(A + E)⊗e pseudo-Jahn–Teller model: second level of a sector

A level |s⟩ (σz = −1) and two degenerate levels |i⟩ (σz = +1) are mixed by two degenerate vibrations aᵢ. Their number of quanta, N = Σaᵢ†aᵢ, has no cut-off, and in units of one quantum
H = N + 0.1σz + 0.8Σᵢ(|s⟩⟨i| + |i⟩⟨s|)(aᵢ + aᵢ†).
Enclose the second-lowest eigenvalue E among the states that H connects to |s⟩ with no quanta.

Bounds are rounded outwards (lower ones down, upper ones up). Gaps come from the printed numbers.

Rotations and reflections leave one state for each N: (Σaᵢ†²)ʲ on the starting state for N = 2j, and Σaᵢ†|i⟩⟨s| on that for N = 2j+1. Raising an |s⟩ state gives Σaᵢaᵢ† = N + 2 as the squared norm, and lowering it gives N. In this chain d(n) = ⟨n|H|n⟩ and β(n) = ⟨n−1|H|n⟩², counting sites from 0.
d(2j) = 2j − 0.1, β(2j) = 0.64(2j).
d(2j+1) = (2j+1) + 0.1 = 2j + 1.1, β(2j+1) = 0.64(2j+2).
Thus d = −0.1, 1.1, 1.9, 3.1, 3.9, 5.1, 5.9, 7.1, … and β = 0, 1.28, 1.28, 2.56, 2.56, 3.84, 3.84, 5.12, ….

For any weight q > 0, a link can lower the energy by at most qψ(n)² + (β/q)ψ(n−1)², by a completed square. So H ≥ diag R, with R(n) = d(n) − q(n) − β(n+1)/q(n+1) and q(0) = 0. For the tail, q(2j) = 0.625(2j) and q(2j+1) = 0.625(2j+2) give
R(2j) = 2j − 0.1 − 0.625(2j) − 1.024 = 0.75j − 1.124,
R(2j+1) = 2j + 1.1 − 0.625(2j+2) − 1.024 = 0.75j − 1.174.
Beyond site 8, R(n) ≥ R(9) = 1.826 ≥ x = 0.256, so there the pivots of H − x, eliminated inwards by p(n) = d(n) − x − β(n+1)/p(n+1), are at least q(n). From q(9) = 6.25, rounding down:
p(8): 7.644 − 6.4/6.25 → 6.62
p(7): 6.844 − 5.12/6.62 → 6.07
p(6): 5.644 − 5.12/6.07 → 4.8
p(5): 4.844 − 3.84/4.8 → 4.044
p(4): 3.644 − 3.84/4.044 → 2.694
p(3): 2.844 − 2.56/2.694 → 1.893
p(2): 1.644 − 2.56/1.893 → 0.291
p(1): 0.844 − 1.28/0.291 → −3.555
p(0): −0.356 + 1.28/3.555 → 0.004
With one negative pivot, Sylvester's law of inertia allows at most one level below x, so E ≥ 0.256.

Cutting the chain after site 8 can only raise each level (Ritz). At x = 0.258, rounding up:
p(8): 7.642 → 7.642
p(7): 6.842 − 5.12/7.642 → 6.173
p(6): 5.642 − 5.12/6.173 → 4.813
p(5): 4.842 − 3.84/4.813 → 4.045
p(4): 3.642 − 3.84/4.045 → 2.693
p(3): 2.842 − 2.56/2.693 → 1.892
p(2): 1.642 − 2.56/1.892 → 0.289
p(1): 0.842 − 1.28/0.289 → −3.587
p(0): −0.358 + 1.28/3.587 → −0.001
Two are negative, so E < 0.258.

Likewise, with more digits and enough sites to converge, for levels 1 to 3:
level | uncoupled | lower | upper
1 | −0.1 | −0.9709 | −0.9708
2 | 1.1 | 0.2574 | 0.2575
3 | 1.9 | 1.4507 | 1.4508
Levels 2 and 3 stay at least 1.19 apart.

Levels 1 to 3 have the mean spacing D ≈ 1.21. Each row is a separate certificate, whose pivots keep more digits than the worked ones.
last site kept | lower (pivots) | upper (chain cut there) | gap/D | time
1 | −0.43 (tail) | 1.79 | 1.8 | 2 ms
2 | −0.43 (tail) | 0.96 | 1.1 | 3 ms
4 | 0.250 | 0.323 | 0.060 | 3 ms
6 | 0.2567 | 0.2600 | 0.0027 | 4 ms
9 | 0.2574528 | 0.2574580 | 4.3e-6 | 3 ms
11 | 0.257454528 | 0.257454560 | 2.6e-8 | 3 ms
(tail): set by the least R further out.

The uncertified eigenvector's largest weights are 36% on site 2, 26% on site 3 and 24% on site 0, with ⟨N⟩ ≈ 2.03 and ⟨σz⟩ ≈ −0.390.